How low can the energy of NiC₄O₄ go?

84 nonrelativistic electrons move in the continuum among 9 fixed point nuclei: one of charge 28, four of charge 8 and four of charge 6. All Coulomb terms are included. E is the infimum of the ground-state energy, in hartrees, over all positions of the nuclei. Bound it by hand.

Final and intermediate bounds are rounded outwards (lower ones down, upper ones up) unless marked ≈, with the constant K rounded down. Gaps come from the printed bounds.

1. The united atom. Drop every repulsion, and give a nucleus of charge Z the share Z/84 of the kinetic energy. The Hamiltonian becomes an average of bare atoms of charge 84, whose shells fill as 2, 8, 18, 32, 24:
E ≥ −3528·(2 + 8/4 + 18/9 + 32/16 + 24/25) ≥ −31611.

2. The nearest nucleus. The potential is linear in each nuclear charge, so at worst each is 0 or 28. By Baxter's inequality the whole potential energy is at least −Σ 57/dᵢ, where dᵢ is electron i's distance from the nearest nucleus. The kinetic energy at density ρ is at least K∫ρ^(5/3) (Lieb–Thirring), with K = 2.23 (Frank, Hundertmark, Jex and Nam), and Kρ^(5/3) − Wρ ≥ −cW₊^(5/2) with c = 0.4(0.6/K)^(3/2). Here c ≤ 0.0559. For W = 57/d − 57/0.16, ∫W₊^(5/2) ≤ 9·(5π²/4)·57^(5/2)·√0.16 ≤ 1090000, so
E ≥ −0.0559·1090000 − 84·57/0.16 = −90856.

3. Teller's theorem. By Lieb and Oxford, Σ 1/rᵢⱼ averages at least the Hartree energy D less 1.68∫ρ^(4/3). Since 1.68ρ^(4/3) ≤ 0.2ρ^(5/3) + 0.84²ρ/0.2, that costs 0.84²·84/0.2 ≤ 296.4 and leaves K = 2.03, with c ≤ 0.0643. What remains is a Thomas–Fermi functional, in which atoms never bind, so each nucleus can be treated alone. The tangent to D at a cloud that screens Z/r to W = Z/(r(1 + ar)²) costs 0.4Z²a, and ∫W^(5/2) = (35π²/32)Z^(5/2)/√a.
Ni, with a = 2.8: 0.4·28²·2.8 + 0.0643·(35π²/32)·28^(5/2)/√2.8 ≤ 2599
O, with a = 1.8: 0.4·8²·1.8 + 0.0643·(35π²/32)·8^(5/2)/√1.8 ≤ 139.8
C, with a = 1.7: 0.4·6²·1.7 + 0.0643·(35π²/32)·6^(5/2)/√1.7 ≤ 71.43
So E ≥ −2599 − 4·139.8 − 4·71.43 − 296.4 ≥ −3741.

4. Separate atoms as the trial state. For this bound, take the fillings 1s² 2p⁶ 2s² 3d¹⁰ 3s² 3p⁶, 1s² 2p⁶ and 1s² 2p⁴, which needn't be the atom's own. Average over determinants and drop exchange. By Newton's theorem each pair repels by at most ⟨1/r⟩ of its later member, so each subshell sees a point charge Z* and can be hydrogenic. Within a nodeless one there is a further factor 1 − C(4n, 2n)/16ⁿ, at most 5/8 for 1s, 0.73 for 2p and 0.78 for 3d. Some combination of hydrogenic 2p and 3p is orthogonal to the 2p already chosen, and serves as 3p with energy at most −Z*²/18; likewise for 2s and 3s.
Ni 1s²: Z* = 28 − 5/16 = 27.6875, energy −2·27.6875²/2 ≤ −766
Ni 2p⁶: Z* = 28 − 2 − 2.5·0.73 = 24.175, energy −6·24.175²/8 ≤ −438
Ni 2s²: Z* = 28 − 8 − 0.5 = 19.5, energy −2·19.5²/8 ≤ −95
Ni 3d¹⁰: Z* = 28 − 10 − 4.5·0.78 = 14.49, energy −10·14.49²/18 ≤ −116
Ni 3s²: Z* = 28 − 20 − 0.5 = 7.5, energy −2·7.5²/18 ≤ −6.2
Ni 3p⁶: Z* = 28 − 22 − 2.5 = 3.5, energy −6·3.5²/18 ≤ −4.0
O 1s²: Z* = 8 − 5/16 = 7.6875, energy −2·7.6875²/2 ≤ −59.09
O 2p⁶: Z* = 8 − 2 − 2.5·0.73 = 4.175, energy −6·4.175²/8 ≤ −13.07
C 1s²: Z* = 6 − 5/16 = 5.6875, energy −2·5.6875²/2 ≤ −32.34
C 2p⁴: Z* = 6 − 2 − 1.5·0.73 = 2.905, energy −4·2.905²/8 ≤ −4.21
Adding the atoms, E ≤ −1425.2 − 4·72.16 − 4·36.55 ≤ −1860.

Result: −3741 ≤ E ≤ −1860. Relative to the trial state's total binding, 1860, the gaps are 1600% (united atom), 4785% (Baxter and Lieb–Thirring) and 101% (Teller). Step 1 isn't extensive: for 3 copies of NiC₄O₄ the united atom gives −31752·(2 + 8/4 + 18/9 + 32/16 + 50/25 + 72/36 + 70/49) ≈ −426400, below step 2's −272568.